16 strictly correlated electrons in a harmonic dot

In the continuous plane, 16 electrons have the angle-averaged density ρ of oscillator orbitals of unit length. By radial nodes and angular momentum, the occupations are 2 in (0, 0), 4 in (0, 1), 4 in (0, 2), 2 in (1, 0) and 4 in (0, 3). Pairs at distance d repel with w = 1/d − 1/√(d² + 16). V is the least mean repulsion of any plan, a joint distribution of the 16 positions with density ρ.

Bounds on V are rounded outwards (lower ones down, upper ones up), and percentages come from the printed numbers unless stated otherwise.

A first bound uses only ∫r²ρ = 2·1 + 4·2 + 4·3 + 2·3 + 4·4 = 44. As Σ_{i<j} d² = 16Σ|r_i|² − |Σr_i|², the mean d² of the 120 pairs is at most (2/15)·44 ≈ 5.87, and since w is falling and convex in d², V is at least 120 times w at that d²: V ≥ 23.8.

Upper bounds. The mean number N(r) within r is 1, 2, … at r = 0.529, 0.774, 0.960, 1.11, 1.24, 1.35, 1.45, 1.55, 1.65, 1.75, 1.85, 1.97, 2.09, 2.25, 2.48. Cut ρ into 1600 thin annuli of equal weight, deal them into 100 equally likely configurations, optimize each one's angles and rotate it at random. Placing electrons at N(r) = t, 1 + t, 2 + t, … for 0 < t < 1 gives V ≤ 39.135, the zigzag t, 2 − t, 2 + t, 4 − t, 4 + t, … gives 39.046, and annealing the deal gives 38.990 (11 s).

Lower bounds. Suppose w ≥ g = u(r) + u(r′) + Σ_{l≤L} K_l(r, r′) cos lθ at all radii and mutual angles θ, where each kernel K_l is positive semidefinite. Summed over all pairs and self-pairs, its term is a sum of squared multipole moments, which average at least those of ρ (zero for l > 0). So V ≥ 15∫ρu + ½∬ρρK₀ − ½Σ∫ρK_l(r, r). A semidefinite program finds g in 20 radial splines, and interval arithmetic checks it everywhere, lowering it slightly where needed. Gaps to the best plan are relative to its repulsion:
L | unknowns | V ≥ | gap | time | g at r = r′ = 1.6
0 | 210 | 19.070 | 51% | 4 s | 0.117
1 | 420 | 29.707 | 24% | 8 s | 0.223 + 0.167 cos θ
2 | 630 | 34.649 | 11% | 9 s | 0.297 + 0.276 cos θ + 0.097 cos 2θ
3 | 840 | 37.005 | 5.1% | 11 s | 0.350 + 0.361 cos θ + 0.167 cos 2θ + 0.060 cos 3θ
4 | 1050 | 38.124 | 2.2% | 13 s | 0.387 + 0.419 cos θ + 0.213 cos 2θ + 0.099 cos 3θ + 0.035 cos 4θ
6 | 1470 | 38.866 | 0.32% | 20 s | 0.434 + 0.496 cos θ + 0.279 cos 2θ + 0.153 cos 3θ + 0.079 cos 4θ + 0.036 cos 5θ + 0.011 cos 6θ
8 | 1890 | 38.943 | 0.12% | 27 s | 0.450 + 0.525 cos θ + 0.303 cos 2θ + 0.174 cos 3θ + 0.096 cos 4θ + 0.050 cos 5θ + 0.022 cos 6θ + 0.008 cos 7θ + 0.002 cos 8θ
12 | 2730 | 38.945 | 0.12% | 61 s | 0.450 + 0.524 cos θ + 0.302 cos 2θ + 0.174 cos 3θ + 0.096 cos 4θ + 0.050 cos 5θ + 0.022 cos 6θ + 0.008 cos 7θ + 0.002 cos 8θ
Terms of g under 0.0005 in size are left out.

So 38.945 ≤ V ≤ 38.990. What follows is uncertified. In the best plan, multipole fluctuations account for 6% of the unrounded gap (l = 0), 3% (l = 1), 3% (l = 2), 4% (l = 3), 2% (l = 4), 5% (l = 5) and 3% (l = 6). The rest is any other l, w − g on the plan's pairs, and discretization.

The bound's derivative approximates the Kantorovich potential v = δV/δρ; a trap −v would balance the repulsion. The last three columns are averages over the best plan, for an electron at r and for the count within r:
r | N(r) | ρ | v − v(2.9) | outward force | distance to nearest neighbour | count's variance
0.23 | 0.21 | 1.2 | 5.28 | 0.46 | 1.0 | 0.2
0.4 | 0.60 | 1.1 | 5.19 | 0.62 | 1.0 | 0.2
0.82 | 2.23 | 0.98 | 4.78 | 1.3 | 1.0 | 0.5
1.1 | 3.93 | 1.0 | 4.35 | 1.8 | 0.99 | 0.6
1.3 | 5.55 | 1.1 | 3.95 | 2.2 | 1.0 | 0.3
1.5 | 7.47 | 1.1 | 3.45 | 2.7 | 0.98 | 0.9
1.6 | 8.48 | 1.0 | 3.17 | 2.9 | 1.0 | 0.5
1.8 | 10.50 | 0.86 | 2.58 | 3.0 | 1.0 | 1.3
2 | 12.29 | 0.65 | 2.00 | 2.9 | 1.1 | 0.4
2.2 | 13.71 | 0.44 | 1.45 | 2.6 | 1.1 | 0.3
2.6 | 15.33 | 0.14 | 0.531 | 2.0 | 1.3 | 0.2
2.9 | 15.79 | 0.048 | 0 | 1.6 | 1.5 | 0.2

How closely the rounded series for g follow w at r = r′ = 1.6 (rounded and not yet lowered, they can slightly exceed it):
θ | w | L = 1 | L = 2 | L = 4 | L = 12
15° | 2.146 | 0.384 | 0.648 | 1.064 | 1.399
30° | 0.963 | 0.368 | 0.585 | 0.839 | 0.934
45° | 0.578 | 0.341 | 0.492 | 0.578 | 0.574
60° | 0.393 | 0.307 | 0.387 | 0.374 | 0.389
75° | 0.289 | 0.266 | 0.284 | 0.258 | 0.289
90° | 0.224 | 0.223 | 0.200 | 0.209 | 0.224
105° | 0.183 | 0.180 | 0.142 | 0.182 | 0.182
120° | 0.155 | 0.140 | 0.111 | 0.153 | 0.155
150° | 0.126 | 0.078 | 0.106 | 0.113 | 0.126
180° | 0.117 | 0.056 | 0.118 | 0.117 | 0.116

Each program's dual is a relaxed pair distribution. In any plan 16 + 2⟨Σ_{i<j} cos lθ⟩ is a mean square, but these distributions need to keep it nonnegative only for l ≤ L:
l | L = 1 | L = 2 | L = 4 | L = 12 | plan
1 | 0.4 | 0.1 | 0.4 | 0.2 | 0.3
2 | −218 | 1.5 | 0.6 | 1.4 | 1.7
3 | 60 | −207 | 0.8 | 0.8 | 0.5
4 | 235 | 70 | 7 | 1.4 | 2.4
5 | −53 | 38 | −157 | 12 | 11
6 | −182 | 209 | 89 | 8 | 7